Cutting a C₁₇H₁₃ anion with three hexagons into fragments: lower bounds in the extended Hubbard model

The neutral parent is C₁₇H₁₃, with the SMILES [CH2]c1ccc(-c2ccccc2)c2ccccc12. Its 17 carbons, numbered in that order, have one π orbital each, and the 19 bonds are 1–2–…–11, 12–13–14–15–16–17, 2–17, 5–12, 6–11 and 12–17. The Hamiltonian is H = −t Σ hᵢⱼ + U Σ nᵢ↑nᵢ↓ + V Σ (nᵢ − 1)(nⱼ − 1), where hᵢⱼ = Σσ (c†ᵢσ cⱼσ + h.c.) hops along a bond. Here t = 1, U = 8 and V = 1.5 on the bonds, so energies are in units of t.

We bound E₀, the lowest energy of this finite lattice model with 18 π electrons, using interacting pieces of at most six atoms.

Bounds are rounded outwards (lower ones down, upper ones up, after a tiny safety margin that can shift even round values). Gaps and percentages come from the printed numbers.

From above, the best determinant found, which breaks spin symmetry with |n↑ − n↓| up to 0.95, gives 1.220 and a matrix-product state of bond dimension 200 gives E₀ ≤ −1.095, with a hopping energy of −14.7. For a lower bound, put xᵢ = nᵢ − 1 and qᵢ = xᵢ²/2. Since Σxᵢ = 1, the on-site terms equal 8Σqᵢ + 4, and any multiple μ(Σxᵢ − 1) can be subtracted. If H is cut into pieces, E₀ is at least the sum of their lowest eigenvalues, each taken over all electron numbers N and spins S (Anderson's bound).

Start with the bonds. Each term is shared equally among those of the 19 pieces that contain it. Here μ = 4.2, which leaves a constant of 8.2. Like pieces share a row.

piece | how many | N, S | energy ≥
−h₁₂ + 8q₁ + (8/3)q₂ − 4.2x₁ − 1.4x₂ + 1.5x₁x₂ | 1 | 2, 0 | −1.166
−h₂₃ + (8/3)q₂ + 4q₃ − 1.4x₂ − 2.1x₃ + 1.5x₂x₃ | 6 | 2, 0 | −1.330
−h₂,₁₇ + (8/3)(q₂ + q₁₇) − 1.4(x₂ + x₁₇) + 1.5x₂x₁₇ | 4 | 2, 0 | −1.501
−h₃₄ + 4(q₃ + q₄) − 2.1(x₃ + x₄) + 1.5x₃x₄ | 8 | 2, 0 | −1.109

So E₀ ≥ 8.2 − 1.166 − 6×1.330 − 4×1.501 − 8×1.109 = −15.822. The pieces' ground states disagree: ⟨q₃⟩ is 0.117 in {3, 4} but 0.158 in {2, 3} (the symmetry-averaged trial state has 0.080). Moving a little of a term to the piece where it contributes the higher energy raises the sum.

The next table tunes the shares, then adds a free-electron piece that spans the whole graph (its minimum is −Σ|one-electron levels|), and then lets overlapping pieces trade terms Sᵢ·Sⱼ, xᵢxⱼ and longer hops that cancel in the sum. Each entry has its own tuned μ. A piece that lies inside a larger one is dropped. A linking piece is a bond that those rings miss, with its neighbours if that makes at most six.

pieces | how many | atoms in each | equal | tuned | free piece | trades | gap/hopping energy | seconds
bonds | 19 | 2 | −15.81 | −15.53 | −10.80 | −10.80 | 66% | 4.1
stars (an atom and its neighbours) | 16 | 3–4 | −5.71 | −4.01 | −4.01 | −3.96 | 19% | 7.3
connected triples | 26 | 3 | −7.33 | −5.85 | −5.83 | −5.63 | 31% | 11
hexagons with linking pieces | 5 | 4–6 | −3.59 | −2.47 | −2.47 | −2.34 | 8.5% | 27
connected sets of four | 41 | 4 | −6.79 | −3.43 | −3.43 | −3.30 | 15% | 76
bonds with all their neighbours | 18 | 4–6 | −5.08 | −3.01 | −3.01 | −2.82 | 12% | 72

For the hexagons with linking pieces, the three steps remove 45%, 0% and 5% of the equal shares' gap.

Here is a whole certificate on the hexagons with linking pieces, with the shares from the column “tuned” rounded. Here μ = 2.7, which leaves a constant of 6.7. A piece's slack is its mean in the trial state less its bound.

piece | copies | N, S | energy ≥ | slack
−h₁₂ − 0.4h₂₃ − 0.8h₂,₁₇ + 8q₁ + 6.1q₂ + 1.2q₃ + 1.6q₁₇ − 2.7x₁ − 2x₂ − 0.5x₃ − 0.6x₁₇ + 1.5x₁x₂ + 0.8x₂x₃ + 0.7x₂x₁₇ | 1 | 4, 1 | −1.166 | 0.278
−0.6h₂₃ − 0.2(h₂,₁₇ + h₁₂,₁₇) − h₃₄ − 0.5h₄₅ − 0.3h₅,₁₂ + 1.9q₂ + 6.8q₃ + 7q₄ + 1.7q₅ + 1.8(q₁₂ + q₁₇) − 0.7(x₂ + x₅) − 2.2x₃ − 2.3x₄ − 0.5(x₁₂ + x₁₇) + 0.7(x₂x₃ + x₄x₅) + 0.8x₂x₁₇ + 1.5x₃x₄ + 0.6x₅x₁₂ + 0.4x₁₂x₁₇ | 1 | 7, 1/2 | −1.402 | 0.330
−0.5h₄₅ − h₅₆ − 0.7h₅,₁₂ − 0.3(h₆₇ + h₆,₁₁) + q₄ + q₇ + q₁₁ + 6.3q₅ + 4.7q₆ + 1.6q₁₂ − 0.4(x₄ + x₇ + x₁₁) − 2x₅ − 1.5x₆ − 0.5x₁₂ + 0.8x₄x₅ + 1.5x₅x₆ + 0.9x₅x₁₂ + 0.6(x₆x₇ + x₆x₁₁) | 1 | 7, 1/2 | −1.534 | 0.435
−0.7(h₆₇ + h₆,₁₁) − (h₇₈ + h₈₉ + h₉,₁₀ + h₁₀,₁₁) + 3.3q₆ + 7(q₇ + q₁₁) + 8(q₈ + q₉ + q₁₀) − 1.2x₆ − 2.3(x₇ + x₁₁) − 2.7(x₈ + x₉ + x₁₀) + 0.9(x₆x₇ + x₆x₁₁) + 1.5(x₇x₈ + x₈x₉ + x₉x₁₀ + x₁₀x₁₁) | 1 | 7, 1/2 | −2.364 | 0.106
−(h₁₂,₁₃ + h₁₃,₁₄ + h₁₄,₁₅ + h₁₅,₁₆ + h₁₆,₁₇) − 0.8h₁₂,₁₇ + 4.6(q₁₂ + q₁₇) + 8(q₁₃ + q₁₄ + q₁₅ + q₁₆) − 1.7x₁₂ − 2.7(x₁₃ + x₁₄ + x₁₅ + x₁₆) − 1.6x₁₇ + 1.5(x₁₂x₁₃ + x₁₃x₁₄ + x₁₄x₁₅ + x₁₅x₁₆ + x₁₆x₁₇) + 1.1x₁₂x₁₇ | 1 | 7, 1/2 | −2.805 | 0.327

So E₀ ≥ 6.7 − 1.166 − 1.402 − 1.534 − 2.364 − 2.805 = −2.571. The slacks add up to 1.476, which is this certificate's gap, and 29% of that lies in the piece on {4, 5, 6, 7, 11, 12}. The best entry in the table of all the cuts gives −2.34 ≤ E₀ ≤ −1.095.